Be³⁺ in a cavity of radius 4 and in an electric field of 1.5, m = 1: a lower bound from the local energy, built term by term

An electron moves at distance r from a nucleus of charge 4 fixed at the origin. An electric field of 1.5 is parallel to z. A hard wall confines it to r ≤ 4. E is the lowest level with angular momentum 1 about the z axis. In atomic units
  H = −∇²/2 + V, with V = 3z/2 − 4/r.
A large variational calculation gives E ≈ −3.54579 (computed). The task is to prove a lower bound without a basis set.

The configurations are |z| ≤ r with r ≤ 4. The lowest state is unique and has no nodes beyond those that its symmetry forces, so it is χ times a function of r and z, where χ = x + iy. As ∇²χ = 0, ∇²(χf) = χΔf, where Δf = ∇²f + 2∇χ·∇f/χ. Then
  |∇r|² = 1, |∇z|² = 1, ∇r·∇z = z/r, Δr = 4/r, Δz = 0.

The local energy of φ = χ exp(−S) is
  W = Hφ/φ = V + ΔS/2 − |∇S|²/2.
For any state ψ of this form, integration by parts gives ⟨ψ|H − W|ψ⟩ = ∫|∇ψ − ψ∇φ/φ|²/2 ≥ 0, so E ≥ inf W (Barta's inequality). Here S must be finite inside the region. It may have cusps, but no kink across a surface, which would add a delta function to W. W is concave in the coefficients of S, so optimizing them is a convex problem with one constraint for each configuration, and only a few constraints are active. Adding a multiple of f to S changes W at the rate Δf/2 − ∇S·∇f. It can raise the best bound by at most its coefficient times the sum of these rates, weighted by the active constraints' Lagrange multipliers. Limits are for ε → 0⁺. Where W diverges, the constraint is that its leading coefficient is not negative, and the rates are those of that coefficient. The rates use the printed coefficients. Multipliers and optimized values are only computed. The multipliers add up to 1, apart from those where W diverges, and negligible ones are left out. “Proved” means that W ≥ the bound, with its denominators cleared, was verified rigorously for all configurations by Bernstein subdivision. Proved bounds are rounded down, and the gaps and their percentages come from the bounds and E as printed.

Start with S = αr + βz + γ ln(4 − r), for which
  W = 2(α − 2)/r − β²/2 + 3z/2 − 2γ/(r(4 − r)) − γ/(2(4 − r)²) − (α − γ/(4 − r))²/2 − βz(α − γ/(4 − r))/r.
With γ = −0.6, β = 1.34 and α = 1.89, E ≥ −5.01 is proved, which leaves a gap of 1.5 to the computed E.
At the optimum, the active constraints are:
  (1) r = 3.47, z = −3.47 (along −z): multiplier 0.687
  (2) r = 0.34, z = 0.34 (along +z): multiplier 0.31
  (3) r = 3.84, z = 3.84 (along +z): multiplier 0.003
Constraint (1) lies on z = −r, where
  W = 2(α − 2)/r − 3r/2 − 2γ/(r(4 − r)) − γ/(2(4 − r)²) − (α − β − γ/(4 − r))²/2.

Each new term comes from a scan of simple ones, with constants sized from the variational wave function. Every candidate in turn is added, with all the coefficients roughly optimized, and one is picked by how much of the gap it closes, with a penalty for a long Δf. The other candidates shown are sampled afterwards, favouring those that gain, but leaving out any that beat it or nearly tie. Pairs of the candidates shown are tried too, though some may be skipped. A pair is kept only if it looks clearly better than those tried that include the term picked and have no tiny coefficient. The search also tries dropping a term that it added earlier, or changing any constant in it. These tries are reported only when they are adopted.

Round 1. About 40 candidates are tried for a term δf, including these:
  f = ln(2 + r − z), Δf = 4/(r(2 + r − z)) − 2/(2 + r − z)² + 2z/(r(2 + r − z)²).
  f = z²/(30 + r²), Δf = 2/(30 + r²) − 18z²/(30 + r²)² + 8r²z²/(30 + r²)³.
  f = z²/r, Δf = 2/r − 6z²/r³.
  f = r³, Δf = 18r.
With all the coefficients optimized again:
  f | rates at (1), (2), (3) | weighted sum | best δ | bound
  ln(2 + r − z) | −0.34, 2.9, 0.26 | 0.67 | 1.6 | −4.35
  z²/(30 + r²) | −0.23, −0.044, −0.84 | −0.17 | −4.8 | −4.53
  z²/r | −2.3, −9.3, −7.5 | −4.5 | −0.14 | −4.50
  r³ | −30, 1.9, −270 | −21 | −0.030 | −4.64
Keep ln(2 + r − z), so that S = αr + βz + γ ln(4 − r) + δ ln(2 + r − z).
With δ = 2, γ = −0.7, β = 1.9 and α = 0.9, E ≥ −4.37 is proved, which leaves a gap of 0.82.
At the optimum, the active constraints are:
  (1) r = 3.19, z = −3.19 (along −z): multiplier 0.956
  (2) r = 3.86, z = 3.86 (along +z): multiplier 0.04
  (3) r = 0.16, z = 0.16 (along +z): multiplier 0.004
Constraint (2) lies on z = r, where
  W = (2α + δ − 4)/r + 3r/2 − 2γ/(r(4 − r)) − γ/(2(4 − r)²) − (α + β − γ/(4 − r))²/2.

Round 2. About 40 candidates are tried for a term ηf, including these:
  f = z²/(1 + r), Δf = 2/(1 + r) − 8z²/(r(1 + r)²) + 2z²/(1 + r)³.
  f = z³/r², Δf = 6z/r² − 14z³/r⁴.
  f = r²z, Δf = 14z.
  f = rz², Δf = 2r + 8z²/r.
With all the coefficients optimized again:
  f | rates at (1), (2), (3) | weighted sum | best η | bound
  z²/(1 + r) | −0.67, −7.8, −0.36 | −0.95 | −0.65 | −4.05
  z³/r² | 1.6, −8.8, −28 | 1.1 | 0.26 | −4.19
  r²z | −12, −320, 0.89 | −24 | −0.058 | −3.58
  rz² | 5.5, −330, 0.57 | −7.9 | −0.011 | −4.30
Keep r²z, so that S = αr + βz + γ ln(4 − r) + δ ln(2 + r − z) + ηr²z.
With η = −0.058, δ = 4.9, γ = −1, β = 3.02 and α = −0.36, E ≥ −3.586 is proved, which leaves a gap of 0.040.
At the optimum, the active constraints are:
  (1) r = 2.53, z = −2.03 (at 143° to +z): multiplier 0.62
  (2) r = 3.46, z = −2.93 (at 148° to +z): multiplier 0.36
  (3) r = 0.6, z = −0.1 (at 100° to +z): multiplier 0.02
  (4) r = 4 − ε, z = ε − 4 (at the wall, along −z): ε²W → −γ²/2 − γ/2, multiplier 0.48

Round 3. About 35 candidates are tried for a term ζf, including these:
  f = z/(3 + r), Δf = 2z/(3 + r)³ − 6z/(r(3 + r)²).
  f = z³/r².
  f = z/(10 + r)², Δf = 6z/(10 + r)⁴ − 12z/(r(10 + r)³).
  f = r² − z², Δf = 8.
  f = z²/(10 + r²), Δf = 2/(10 + r²) − 18z²/(10 + r²)² + 8r²z²/(10 + r²)³.
  f = z²/(3 + r)², Δf = 2/(3 + r)² − 16z²/(r(3 + r)³) + 6z²/(3 + r)⁴.
With all the coefficients optimized again:
  f | rates at (1), (2), (3), (4) | weighted sum | best ζ | bound
  z/(3 + r) | −0.045, 0.082, −0.22, 0 | −0.0028 | −0.86 | −3.583
  z³/r² | −0.76, 0.51, −0.87, 0 | −0.31 | −0.055 | −3.572
  z/(10 + r)² | −0.00170, 0.00313, −0.00738, 0 | −0.000075 | −37 | −3.583
  r² − z² | 1.0, −2.4, 2.0, 0 | −0.20 | −0.0056 | −3.584
  z²/(10 + r²) | 0.098, −0.13, 0.11, 0 | 0.016 | 0.73 | −3.578
  z²/(3 + r)² | 0.051, −0.064, 0.089, 0 | 0.010 | 1.4 | −3.576
Keep z³/r², so that S = αr + βz + γ ln(4 − r) + δ ln(2 + r − z) + ηr²z + ζz³/r².
With ζ = −0.055, η = −0.06, δ = 5.3, γ = −0.999, β = 3.224 and α = −0.363, E ≥ −3.573 is proved, which leaves a gap of 0.027.

So far, S = −0.363r + 3.224z − 0.999 ln(4 − r) + 5.3 ln(2 + r − z) − 0.06r²z − 0.055z³/r²
gives E ≥ −3.573. The gap is 1.9% of the first one. Optimized, all the terms give −3.572, and leaving out one that was added earlier would give:
  without ln(2 + r − z): −4.81
  without r²z: −4.19

The search went further. Those steps are left out, as each gained little or was not proved, but they did lead to a better bound. The best one proved is E ≥ −3.572, which leaves a gap of 0.026, and comes from
  S = −0.218r + 3.24z − 0.998 ln(4 − r) + 5 ln(2 + r − z) − 0.059r²z − 0.025z³/r² − 0.3 ln(2 + r + z).